Local energies of the spin-1 compass two-leg ladder with single-ion anisotropy

Each cell n ∈ ℤ has spins aₙ and bₙ of length 1 (ħ = 1), and

H = Σₙ [−aˣₙaˣₙ₊₁ − bˣₙbˣₙ₊₁ + 0.5 aᶻₙbᶻₙ + (aᶻₙ)² + (bᶻₙ)²].

Bound the ground-state energy per cell, e, by Barta's inequality with Jastrow functions.

Bounds are rounded outwards (lower ones down, upper ones and ⟨H⟩ up), but values after ≈ are rounded to the nearest. Gaps come from the printed bounds.

No off-diagonal element in the z basis is positive. The ground state is then nonnegative, so for any ψ > 0, e is an average of the local energy Hψ/ψ per cell over configurations, and at least its minimum. For spins of length s and z component m, put ψ = φ Π √binomial(2s, s + m). A step from m to m ± 1 then contributes s ∓ m in place of a square root. A pattern lists the sites in the order a₁, b₁, a₂, … and repeats. In patterns, +, 0 and − are m = 1, 0 and −1.

For φ = 1 the local energy is 0.5 on ++, −1 on +0, −0.5 on +−, −2 on 00, −1.5 on +000 and −1.25 on +−00, and a search of all patterns finds nothing lower than −2.

For φ = Πₙ u^((aᶻₙ)² + (bᶻₙ)²), lowering aᶻₙ and lowering aᶻₙ₊₁ multiplies φ by u^(−2aᶻₙ − 2aᶻₙ₊₁ + 2); lowering aᶻₙ and raising aᶻₙ₊₁, by u^(−2aᶻₙ + 2aᶻₙ₊₁ + 2); lowering bᶻₙ and lowering bᶻₙ₊₁, by u^(−2bᶻₙ − 2bᶻₙ₊₁ + 2); lowering bᶻₙ and raising bᶻₙ₊₁, by u^(−2bᶻₙ + 2bᶻₙ₊₁ + 2) (with the values before the move).

pattern | local energy | at u = 5/6
++ | 2.5 − 2u⁻² | −0.3800
+0 | 1 − u⁻² − u² | −1.1344
+− | 1.5 − 2u⁻² | −1.3800
00 | −2u² | −1.3889
+−00 | −1.25 | −1.2500

Each piece of the local energy depends on at most three consecutive spins, so a configuration is a path through overlapping words, and the lowest is a cycle. The table shows a few, including the lowest from a search of them all, the pattern 00, so e ≥ −25/18 ≈ −1.3889.

For φ = Πₙ u^((aᶻₙ)² + (bᶻₙ)²) v^(aᶻₙbᶻₙ), lowering aᶻₙ and lowering aᶻₙ₊₁ multiplies φ by u^(−2aᶻₙ − 2aᶻₙ₊₁ + 2) v^(−bᶻₙ − bᶻₙ₊₁); lowering aᶻₙ and raising aᶻₙ₊₁, by u^(−2aᶻₙ + 2aᶻₙ₊₁ + 2) v^(−bᶻₙ + bᶻₙ₊₁); lowering bᶻₙ and lowering bᶻₙ₊₁, by u^(−2bᶻₙ − 2bᶻₙ₊₁ + 2) v^(−aᶻₙ − aᶻₙ₊₁); lowering bᶻₙ and raising bᶻₙ₊₁, by u^(−2bᶻₙ + 2bᶻₙ₊₁ + 2) v^(−aᶻₙ + aᶻₙ₊₁).

pattern | local energy | at u = 19/24, v = 12/13
++ | 2.5 − 2u⁻²v⁻² | −1.2452
+0 | 1 − u⁻² − 0.25(u²v⁻² + u²v²) − 0.5u² | −1.2263
+− | 1.5 − 2u⁻²v² | −1.2191
00 | −2u² | −1.2535

With words of four spins, the search finds no cycle below the pattern 00, so e ≥ −361/288 ≈ −1.2535.

A matrix-product state of bond dimension 32 gives e ≤ −1.134. Each row below optimizes one factor for every product of z components of its type and of even degree. Distances count places in the order above. The factors printed above were simplified, so a row of the same type can do better. A gap is the distance to −1.134 as a fraction of that bound's depth below the infinite-temperature energy of 4/3.

products | factors | e ≥ | gap | some lowest patterns | ⟨H⟩ in ψ | time
one site | 2 | −1.38601 | 10% | +−, 00 | −1.115 | 0.01 s
pairs, distance ≤ 1 | 4 | −1.247 | 4.6% | +−, 00, −+ | −1.1312 | 0.01 s
pairs, distance ≤ 2 | 6 | −1.247 | 4.6% | ++, +−, 00 | −1.1312 | 0.03 s
pairs, distance ≤ 3 | 8 | −1.247 | 4.6% | ++, +−, 00 | −1.1312 | 0.3 s
degree ≤ 4, distance ≤ 1 | 6 | −1.241 | 4.3% | ++, +0, +− | −1.1313 | 0.02 s
degree ≤ 4, distance ≤ 2 | 16 | −1.163 | 1.2% | ++, 00, −− | −1.13373 | 0.1 s

So local energies and that state give −1.163 ≤ e ≤ −1.134. The lower bound comes from the optimized factors of the row “degree ≤ 4, distance ≤ 2”, by a separate certificate that is not printed. For comparison, locally translation-invariant density matrices on five spins give e ≥ −1.199 (0.3 s), a gap of 0.065, which is 2.2 times wider than the 0.029 of local energies.